NO¹⁴⁺ at a bond length of 0.25: from a local energy fitted at a few configurations to a proof

An electron moves around two fixed nuclei on the z axis: A, of charge 8, at z = −0.125, and B, of charge 7, at z = 0.125. Its distances are a from A and b from B. E is the ground-state energy. In atomic units, without the constant Coulomb energy between A and B,
  H = −∇²/2 + V, with V = −8/a − 7/b.
A large variational calculation gives E ≈ −64.1630 (computed), and the continuum starts at 0. The task is to prove a lower bound without a basis set.

The configurations are |a − b| ≤ 0.25 ≤ a + b. Let c = (a² + b² − 0.0625)/(2ab), the cosine of the angle between the directions to A and B. The lowest state is unique and has no nodes, so it is a function of a and b. With Δ = ∇²,
  |∇a|² = 1, |∇b|² = 1, ∇a·∇b = c, Δa = 2/a, Δb = 2/b.

The local energy of φ = exp(−S) is
  W = Hφ/φ = V + ΔS/2 − |∇S|²/2.
For any state ψ of this form, integration by parts gives ⟨ψ|H − W|ψ⟩ = ∫|∇ψ − ψ∇φ/φ|²/2 ≥ 0, so E ≥ inf W (Barta's inequality). Here S must be finite inside the region. It may have cusps, but no kink across a surface, which would add a delta function to W. It is easy to choose the coefficients that maximize the lowest W on a sample of configurations, but that proves nothing, since the optimum tends to push W down wherever it is not sampled. So minimize W numerically to find a counterexample, a simple configuration where W is lower, add it to the sample, and optimize again. The coefficients are rounded one at a time, optimizing the rest again. Rounding can lower W a little. The final bound is a round number just below inf W, and its gap to E comes from the printed numbers. Where W can diverge, the constraint is that its leading coefficient is not negative. Limits are for ε → 0⁺.

Take S = αa + βb + γ ln(1.25 − a + b) + δ ln(0.1 + a + b), for which
  ∂S/∂a = α + δ/(0.1 + a + b) − γ/(1.25 − a + b),
  ∂S/∂b = β + δ/(0.1 + a + b) + γ/(1.25 − a + b),
  ΔS = 2α/a + 2β/b + 2δ/(a(0.1 + a + b)) + 2δ/(b(0.1 + a + b)) − 2δ/(0.1 + a + b)² − 2δc/(0.1 + a + b)² − 2γ/(a(1.25 − a + b)) + 2γ/(b(1.25 − a + b)) − 2γ/(1.25 − a + b)² + 2γc/(1.25 − a + b)².
The last two terms of S were picked by scanning about 30 simple ones, with constants sized from the variational wave function. That scan already optimized S over all configurations, and proved E ≥ −65.76 with
  S = 20.54a − 9.35b + 18 ln(1.25 − a + b) − 0.18 ln(0.1 + a + b).
Here the coefficients are found again from a sample, and the known optimum's gap to E sets how finely to round, and when to stop.

Begin with a sample of typical configurations, drawn at random from the variational wave function and moved to the nearest points of a coarse grid:
  a = 0.21, b = 0.44 (on the side of A): W ≈ −54 + 4.762α + 2.273β − 1.706γ + 5.916δ − (0.7071α + 0.6704β − 0.02482γ + 1.837δ)² − (0.2249β + 0.152γ + 0.2999δ)²
  a = 0.425, b = 0.225 (on the side of B): W ≈ −49.93 + 2.353α + 4.444β + 1.885γ + 5.717δ − (0.7071α + 0.6239β − 0.07923γ + 1.775δ)² − (0.3328β + 0.3169γ + 0.4437δ)²
  a = 0.25, b = 0.4 (on the side of A): W = −0.5α² − 0.8αβ + αγ/7 − 2.4αδ − 0.5β² − βγ/7 − 2.4βδ − 5γ²/49 − 3.2δ² + 4α + 2.5β − 115γ/98 + 82δ/15 − 49.5
  a = 0.1, b = 0.15 (between A and B, on the side of A): W ≈ −126.67 + 10α + 6.6667β − 3.7475γ + 47.619δ − (0.70711α − 0.70711β − 1.0879γ)²
  a = 0.075, b = 0.275 (on the side of A): W ≈ −132.12 + 13.333α + 3.6364β − 6.947γ + 30.527δ − (0.70711α + 0.32141β − 0.266γ + 2.2856δ)² − (0.62984β + 0.43437γ + 1.3996δ)²

Round 1. The best coefficients for the sample are about δ = 0.88, γ = 15, β = −11.7 and α = 17.95, and the lowest W in it is then −61.20. That is above the computed E, so W must be lower somewhere else.
A counterexample is a = 0.25 + ε, b = ε (at B), where
  εW → β + γ + 20δ/7 − 7.
With these coefficients that is −1.2, so W → −∞. Add it to the sample.

Round 2. The best coefficients for the sample are about δ = 0.94, γ = 19, β = −14.63 and α = 20.97, and the lowest W in it is then −61.28. That is above the computed E, so W must be lower somewhere else.
A counterexample is a = 0.26, b = 0.01 (on the axis, on the side of B), where
  W ≈ −730.77 + 3.8462α + 100β + 96.154γ + 266.06δ − (0.70711α + 0.70711β + 3.8222δ)².
With these coefficients that is −101.3. Add it to the sample.

Round 3. The best coefficients for the sample are about δ = 0.94, γ = 20.4, β = −15.59 and α = 22.046, and the lowest W in it is then −61.37. That is above the computed E, so W must be lower somewhere else.
A counterexample is a = 0.3, b = 0.05 (on the axis, on the side of B), where
  W ≈ −166.7 + 3.333α + 20β + 16.67γ + 41.98δ − (0.7071α + 0.7071β + 3.143δ)².
With these coefficients that is −82.1. Add it to the sample.

Round 4. The best coefficients for the sample are about δ = 0.87, γ = 24.1, β = −17.84 and α = 24.86, and the lowest W in it is then −61.70. That is above the computed E, so W must be lower somewhere else.
A counterexample is a = 0.2, b = 0.1 (on the side of B), where
  W ≈ −110 + 5α + 10β + 3.355γ + 33.2δ − (0.7071α − 0.221β − 0.807γ + 1.215δ)² − (0.6717β + 0.5841γ + 1.679δ)².
With these coefficients that is −76.8. Add it to the sample.

Round 5. The best coefficients for the sample are about δ = −0.31, γ = 14.8, β = −6.9 and α = 18.37, and the lowest W in it is then −64.82.
A counterexample is a = ε, b = 0.25 + ε (at A), where
  εW → α − 2γ/3 + 20δ/7 − 8.
With these coefficients that is −0.38, so W → −∞. Add it to the sample.

Round 6. The best coefficients for the sample are about δ = −0.12, γ = 15, β = −7.5 and α = 18.36, and the lowest W in it is then −64.97.
A counterexample is a = 0.23, b = 0.02 (between A and B, on the side of B), where
  W ≈ −384.78 + 4.3478α + 50β + 42.047γ + 155.28δ − (0.70711α − 0.70711β − 1.3598γ)².
With these coefficients that is −72.34. Add it to the sample.

Round 7. The best coefficients for the sample are about δ = −0.16, γ = 16, β = −8.08 and α = 19.13, and the lowest W in it is then −65.01.
A counterexample is a = 0.21, b = 0.04 (between A and B, on the side of B), where
  W ≈ −213.095 + 4.7619α + 25β + 17.0243γ + 85.034δ − (0.707107α − 0.707107β − 1.30946γ)².
With these coefficients that is −68.14. Add it to the sample.

Round 8. The best coefficients for the sample are about δ = −0.071, γ = 16.4, β = −8.57 and α = 19.35, and the lowest W in it is then −65.09.
A counterexample is a = 0.26, b = 0.09 (on the side of B), where
  W ≈ −108.55 + 3.8462α + 11.111β + 6.1113γ + 26.907δ − (0.70711α + 0.19944β − 0.47006γ + 2.0145δ)² − (0.6784β + 0.62815γ + 1.5076δ)².
With these coefficients that is −67.21. Add it to the sample.

Round 9. The best coefficients for the sample are about δ = −0.19, γ = 17.7, β = −9.16 and α = 20.36, and the lowest W in it is then −65.30.
A counterexample is a = 0.195, b = 0.055 (between A and B, on the side of B), where
  W ≈ −168.3 + 5.1282α + 18.182β + 10.137γ + 66.6δ − (0.70711α − 0.70711β − 1.2741γ)².
With these coefficients that is −66.48. Add it to the sample.

Round 10. The best coefficients for the sample are about δ = −0.15, γ = 18.1, β = −9.52 and α = 20.62, and the lowest W in it is then −65.39.
A counterexample is a = 0.3, b = 0.16 (on the side of B), where
  W ≈ −70.42 + 3.333α + 6.25β + 2.265γ + 12.16δ − (0.7071α + 0.3911β − 0.2847γ + 1.961δ)² − (0.5891β + 0.5307γ + 1.052δ)².
With these coefficients that is −66.03. Add it to the sample.

Round 11. The best coefficients for the sample are about δ = −0.17, γ = 18, β = −9.37 and α = 20.5, and the lowest W in it is then −65.70.
A counterexample is a = 0.01, b = 0.24 (between A and B, on the side of A), where
  W ≈ −829.17 + 100α + 4.1667β − 65.665γ + 297.62δ − (0.70711α − 0.70711β − 0.95555γ)².
With these coefficients that is −66.16. Add it to the sample.

Round 12. The best coefficients for the sample are about δ = −0.15, γ = 17.4, β = −9 and α = 20.04, and the lowest W in it is then −65.72.
A counterexample is a = 0.05, b = 0.29 (on the side of A), where
  W ≈ −184.138 + 20α + 3.44828β − 11.1846γ + 43.8337δ − (0.707107α + 0.58763β − 0.0801857γ + 2.94258δ)² − (0.393308β + 0.263965γ + 0.893881δ)².
With these coefficients that is −66.04. Add it to the sample.

Round 13. The best coefficients for the sample are about δ = −0.17, γ = 18, β = −9.37 and α = 20.51, and the lowest W in it is then −65.72.
No configuration is much lower now. With S = 20.51a − 9.37b + 18 ln(1.25 − a + b) − 0.17 ln(0.1 + a + b), the inequality W ≥ −65.8, with its denominators cleared, was verified rigorously for all configurations by Bernstein subdivision. That proves E ≥ −65.8, which leaves a gap of 1.6 to the computed E. This bound is worse than the −65.76 that the scan had already proved. Without rounding, the lowest W in the sample could reach −65.68 (computed). So no coefficients can give more than about that, and the rest of the gap needs more terms.